Antiferromagnetic spin-1 bosons on the zigzag chain at filling 1

Each site of the infinite zigzag chain (short bonds join i to i + 1, and long bonds i to i + 2) holds any number of spin-1 bosons, with Cartesian components a, b, c, total number n and total spin S. A site has 2 short bonds and 2 long bonds.
H = −Σ_short K_ij − ½ Σ_long K_ij + Σ u_i, with K_ij = a_i†a_j + b_i†b_j + c_i†c_j + h.c. and u = 3n(n − 1) + 0.6(S² − 2n).
Bound e, the lowest energy per site at mean density ⟨n⟩ = 1.

Bounds and percentage ranges are rounded outwards (lower ends down, upper ends up). Gaps and other percentages come from the printed numbers.

Anderson's bound writes H as a sum of overlapping cluster Hamiltonians h, each at least its lowest level. Single bonds need no chemical potential here. Each h conserves N = Σ n, so small N can be diagonalized (levels at or near the minimum are rounded down, to certified floors). For the tail of large N, h is bounded by a sum of one-site floors, since ±K_ij ≤ n_i + n_j, and S² ≥ 0 gives u ≥ −4.2n + 3n².
A short bond has h = −K₁₂ + (1/3)(u₁ + u₂). For N = 0…4 the lowest levels are 0, −1, −1.4881, −0.857, 0.351. For whole n the floor is n² − 2.4n ≥ 3n − 7.2 on each end, so h ≥ 3N − 14.4, which is at least 0.6 from N = 5 on.
A long bond has 1/2 times the h of a short bond.
So e ≥ −1.4881 − 0.7441 ≥ −2.233.

Trial states bound e from above. The best Gutzwiller product of one-site states that was found has probabilities P(0), P(1), … ≈ 0.207, 0.598, 0.183, 0.012, <0.001, … with a condensate amplitude of 0.89. From its unrounded amplitudes, on-site energy 1.142 and hopping −2.361 give e ≤ −1.219. Products of clusters of 2 sites, holding 1/2 of the short bonds, give −1.256. Matrix-product states of bond dimension 2, 4 and 8 give −1.334, −1.371 and −1.401.

In the table, a cluster's bonds first have equal weights within a class, each with its share of its ends. Then each u, n and bond gets its own weight. The chemical potential is optimized for every entry. Sectors up to the listed N are certified one by one, on symmetric states, which hold the lowest level by Perron–Frobenius. Gaps from the reweighted bounds to −1.401 are relative to T = 2.43, the size of the hopping energy in the matrix-product state.
clusters | sites | N ≤ | states in the largest sector | e ≥ (equal) | e ≥ (reweighted) | gap | seconds
bonds | 2, 2 | 11 | 2184 | −2.233 | −2.233 | 34% | 0.4
pairs of adjacent bonds of one class | 3, 3 | 8 | 6582 | −1.796 | −1.786 | 16% | 1
triangles | 3 | 8 | 6582 | −1.773 | −1.773 | 15% | 0.4
two triangles on one bond | 4 | 10 | 176484 | −1.681 | −1.674 | 11% | 31

Once averaged over the lattice's symmetries, a state has the same ⟨n⟩, ⟨u⟩ and ⟨K⟩ throughout each class, and reweighting exploits that. The optimum of the equally weighted two triangles on one bond has these uncertified averages:
part | averages | its best share of the class's u or K
α: 2 sites of degree 2 | ⟨n⟩ = 1.00, ⟨u⟩ = 0.866 | 0.27
β: 2 sites of degree 3 | ⟨n⟩ = 1.00, ⟨u⟩ = 0.952 | 0.73
2 short bonds α–β | ⟨K⟩ = 1.76 | 0.50
2 long bonds α–β | ⟨K⟩ = 1.71 | 1.00
1 short bond β–β | ⟨K⟩ = 1.72 | 0.50
After reweighting, ⟨u⟩ = 0.927 on sites, ⟨K⟩ = 1.73 on short bonds and ⟨K⟩ = 1.73 on long bonds. Leaving the weights of n, of u or of the bonds unoptimized gives −1.674, −1.681 or −1.679. With all weights free, also making equivalent sites agree on every P(n) up to n = 4 gives −1.673. At the reweighted optimum (−1.674) the 4-site cluster has N = 4, and P(n) ≈ 0.195, 0.618, 0.180, 0.007, <0.001, … on a site of degree 3, against 0.199, 0.612, 0.180, 0.009, <0.001, … in the matrix-product state. Thus −1.673 ≤ e ≤ −1.401, and the Gutzwiller bound is too high by 7.4% to 19% of T.

With the hopping scaled by s, using reweighted triangles:
s | e ≥ | Gutzwiller e ≤
1/4 | −0.144 | 0.000
1/2 | −0.563 | −0.200
3/4 | −1.133 | −0.660
5/4 | −2.447 | −1.831
3/2 | −3.142 | −2.475
2 | −4.566 | −3.822
As e is concave in s, the true hopping energy at s = 1 is at least (−4.566 + 1.401)/1 = −3.165 and at most (−1.401 + 0.144)/0.75 = −1.676.